Magnetization curves of an Ising model on the ABC-stacked triangular lattice, with J₁, J₂ and J₄

The infinite ABC-stacked triangular lattice consists of the integer points (x, y, z) with x − y ≡ z mod 3, with metric R² = x² + xy + y² + 4z². Each site has a spin σ = ±1, and H = Σ J σᵢσⱼ, counting each pair once, with couplings labelled by symmetry class.

class | R² | example | pairs per site
1 | 3 | (0,0,0) to (1,1,0) | 3
2 | 5 | (0,0,0) to (1,0,1) | 3
4 | 9 | (0,0,0) to (3,0,0) | 3

Bound the least energy per site E₀ at each magnetization M from 0 to 1, for (J₁, J₂, J₄) = (5, −4, 4), (10, 4, 1), (6, 5, 4), (12, 7, −3) and (6, 4, −1).

With spatial averages M = ⟨σ⟩ and C = ⟨σᵢσⱼ⟩, the energy per site is E = 3J₁C₁ + 3J₂C₂ + 3J₄C₄. An inequality that holds in every state of a small cluster can be averaged over all the cluster's symmetry images. That makes it a linear constraint on these moments in any configuration, periodic or not. Below, a, b, c, … are the values on a cluster's sites, in order, and brackets give the classes of their pairs. Coexisting domains of two structures attain the chord between their points (M, E). Kanamori's method proves a chord to be E₀ by writing E minus the chord as a sum of nonnegative terms.

For (5, −4, 4), E = 15C₁ − 12C₂ + 12C₄. A search of periodic cells suggests these structures, with moments (M, C₁, C₂, C₄):
I: σ = −1 only where x + z ≡ 0 mod 2 (2-site cell); (0, −1/3, 1/3, −1/3); E = −13
II: σ = −1 only where x + 2y − z ≡ 0 mod 9 (3-site cell); (1/3, 1/9, 5/9, −1/3); E = −9
III: σ = −1 only at (0,0,0), with periods (1,0,1), (3,−2,−1), (1,2,−1) (4-site cell); (1/2, 0, 1/3, 0); E = −4
IV: σ = +1 everywhere; (1, 1, 1, 1); E = 15

On the equilateral triangle a (0,0,0), b (3,0,0), c (0,3,0) [all pairs in class 4], ⟨(a+b+c)²⟩ = 3 + 6C₄ ≥ 1, as the sum is odd, so L₁ = 1 + 3C₄ ≥ 0.
On the centred triangle a (0,0,0), b (3,0,0), c (1,1,0), d (0,3,0) [ac, bc, cd in class 1; ab, ad, bd in 4], ⟨(a+b+c+d−1)²⟩ = 5 − 8M + 6C₁ + 6C₄ ≥ 1, so L₂ = 2 − 4M + 3C₁ + 3C₄ ≥ 0.
On the tetrahedron a (2,−1,0), b (0,0,0), c (1,1,0), d (1,0,1) [ab, ac, bc in 1; ad, bd, cd in 2], ⟨(a+b+c−d−1)²⟩ = 5 − 4M + 6C₁ − 6C₂ ≥ 1, so L₃ = 2 − 2M + 3C₁ − 3C₂ ≥ 0.
Chord I–II is exact, as E − (12M − 13) = 3L₁ + L₂ + 4L₃ ≥ 0.
On (0,0,0), (3,0,0) [in class 4], L₄ = ⟨(1−a)(1−b)⟩ = 1 − 2M + C₄ ≥ 0.
Chord II–III is exact, as E − (30M − 19) = L₂ + 4L₃ + 9L₄ ≥ 0.
On (0,0,0), (1,1,0) [in class 1], L₅ = ⟨(1−a)(1−b)⟩ = 1 − 2M + C₁ ≥ 0.
Chord III–IV is exact, as E − (38M − 23) = 4L₃ + 12L₄ + 3L₅ ≥ 0.

So in a field, with energy E − hM, M = 0 for 0 < h < 12, M = 1/3 for 12 < h < 30, M = 1/2 for 30 < h < 38 and M = 1 for h > 38. A linear program at fixed M also bounds E₀, starting from the range that the one-site moment leaves each term alone (Fréchet's inequalities). The table gives its bound at the M of I, II and III as larger clusters are admitted, and the worst gap there, relative to the 13 by which I beats a random arrangement with the same M, which has E = 0.

M | 0 | 1/3 | 1/2 | gap
each term alone (Fréchet) | −39 | −21 | −12 | 200%
plus L on ≤ 3 sites | −31 | −21 | −12 | 138%
plus L on ≤ 4 sites | −13 | −9 | −4 | 0

For (10, 4, 1), E = 30C₁ + 12C₂ + 3C₄. The candidates are:
V: σ = −1 only where y ≡ 0 mod 2 (2-site cell); (0, −1/3, −1/3, −1/3); E = −15
VI: σ = −1 only where y ≡ 0 mod 3 (3-site cell); (1/3, −1/3, 1/9, 1); E = −17/3
VII: σ = −1 only at (0,0,0), with periods (2,0,−1), (2,−2,1), (0,2,1) (4-site cell); (1/2, 0, 0, 0); E = 0
IV: M = 1, E = 45

On (2,−1,0), (0,0,0), (1,1,0) [all pairs in class 1], (a+b+c)² ≥ 1 gives L₆ = 1 + 3C₁ ≥ 0.
On the sites of L₃, ⟨(a+b+c+d−1)²⟩ = 5 − 8M + 6C₁ + 6C₂ ≥ 1, so L₇ = 2 − 4M + 3C₁ + 3C₂ ≥ 0.
On the rhombus a (2,−1,0), b (0,0,0), c (3,0,0), d (1,1,0) [ab, ac, ad, bd, cd in 1; bc in 4], ⟨(a+b+c+d−1)²⟩ = 5 − 8M + 10C₁ + 2C₄ ≥ 1, so L₈ = 2 − 4M + 5C₁ + C₄ ≥ 0.
Chord V–VI is exact, as E − (28M − 15) = L₆ + 4L₇ + 3L₈ ≥ 0.
Chord VI–VII is exact, as E − (34M − 17) = 3L₅ + 4L₇ + 3L₈ ≥ 0.
On (0,0,0), (1,0,1) [in class 2], L₉ = ⟨(1−a)(1−b)⟩ = 1 − 2M + C₂ ≥ 0.
Chord VII–IV is exact, as E − (90M − 45) = 3L₄ + 30L₅ + 12L₉ ≥ 0.
So M = 0 for 0 < h < 28, M = 1/3 for 28 < h < 34, M = 1/2 for 34 < h < 90 and M = 1 for h > 90. At M = 0 the linear program's bound, with Fréchet's inequalities always kept, drops from −15 to −79/5 without L₆ and −23 without L₇. No other single L matters there.

For (6, 5, 4), E = 18C₁ + 15C₂ + 12C₄. The candidates are:
V: M = 0, E = −15
VIII: σ = −1 only where 4x + 2y − z ≡ 0 mod 9 (3-site cell); (1/3, 1/9, −1/3, −1/3); E = −7
VII: M = 1/2, E = 0
IV: M = 1, E = 45

Chord V–VIII is exact, as E − (24M − 15) = 3L₁ + L₂ + 5L₇ ≥ 0.
Chord VIII–VII is exact, as E − (42M − 21) = L₂ + 9L₄ + 5L₇ ≥ 0.
Chord VII–IV is exact, as E − (90M − 45) = 12L₄ + 18L₅ + 15L₉ ≥ 0.
So M = 0 for 0 < h < 24, M = 1/3 for 24 < h < 42, M = 1/2 for 42 < h < 90 and M = 1 for h > 90. At M = 0 the linear program's bound drops from −15 to −21 without L₁ and −25 without L₇. No other single L matters there.

For (12, 7, −3), E = 36C₁ + 21C₂ − 9C₄. The candidates are:
IX: σ = −1 only where 2x + z ≡ 0, 1, 4 mod 6 (6-site cell); (0, −1/3, −1/9, 1); E = −70/3
VI: M = 1/3, E = −56/3
X: σ = −1 only where 2x + z ≡ 0 mod 6 (6-site cell); (2/3, 1/3, 1/3, 1); E = 10
IV: M = 1, E = 48

On a (0,0,0), b (1,1,0), c (−1,2,0), d (0,3,0), e (1,0,1), f (−1,1,1), g (0,2,1), add these lines, whose means follow the arrows:
  −(a + b + c + e + f + g) → −6M
  ab + ac + bc + ef + eg + fg → 6C₁
  3dg + ae + af + be + bg + cf + cg → 9C₂
  −3ad → −3C₄
  bf + ce − 2ag → 0, in a further class 3, with R² = 8
Over 2⁷ states the least sum is −6, so L₁₀ = 2 − 2M + 2C₁ + 3C₂ − C₄ ≥ 0.
Chord IX–VI is exact, as E − (14M − 70/3) = (22/3)L₆ + 7L₁₀ + 2(1 − C₄) ≥ 0.
On the sites of L₁₀, add:
  −a − 2d − 3(b + c + e + f + g) → −18M
  bc + bd + cd + ef + eg + fg → 6C₁
  3dg + ae + af + be + bg + cf + cg → 9C₂
  −3ad → −3C₄
  bf + ce − 2ag → 0, in class 3
Over 2⁷ states the least sum is −10, so L₁₁ = 10 − 18M + 6C₁ + 9C₂ − 3C₄ ≥ 0.
Chord VI–X is exact, as E − (86M − 142/3) = 22L₅ + (7/3)L₁₁ + 2(1 − C₄) ≥ 0.
Chord X–IV is exact, as E − (114M − 66) = 36L₅ + 21L₉ + 9(1 − C₄) ≥ 0.
So M = 0 for 0 < h < 14, M = 1/3 for 14 < h < 86, M = 2/3 for 86 < h < 114 and M = 1 for h > 114.

For (6, 4, −1), E = 18C₁ + 12C₂ − 3C₄. The candidates are:
XI: σ = −1 only where y + 2z ≡ 0, 1 mod 4 (4-site cell); (0, −1/3, −1/3, 1/3); E = −11
VI: M = 1/3, E = −23/3
XII: σ = −1 only where y + 2z ≡ 0 mod 4 (4-site cell); (1/2, 0, 0, 1/3); E = −1
X: M = 2/3, E = 7
IV: M = 1, E = 27

Chord XI–VI is exact, as E − (10M − 11) = 3L₆ + L₇ + 3L₁₀ ≥ 0.
Chord VI–XII is exact, as E − (40M − 21) = 9L₅ + L₇ + L₁₁ ≥ 0.
Chord XII–X is exact, as E − (48M − 25) = 12L₅ + 3L₉ + L₁₁ ≥ 0.
Chord X–IV is exact, as E − (60M − 33) = 18L₅ + 12L₉ + 3(1 − C₄) ≥ 0.
So M = 0 for 0 < h < 10, M = 1/3 for 10 < h < 40, M = 1/2 for 40 < h < 48, M = 2/3 for 48 < h < 60 and M = 1 for h > 60. At M = 0 the linear program's bound drops from −11 to −13 without L₆, −35/3 without L₇ and −13 without L₁₀. No other single L matters there.

The searches whose results were kept took 0.1 s, with candidate clusters and inequalities already listed.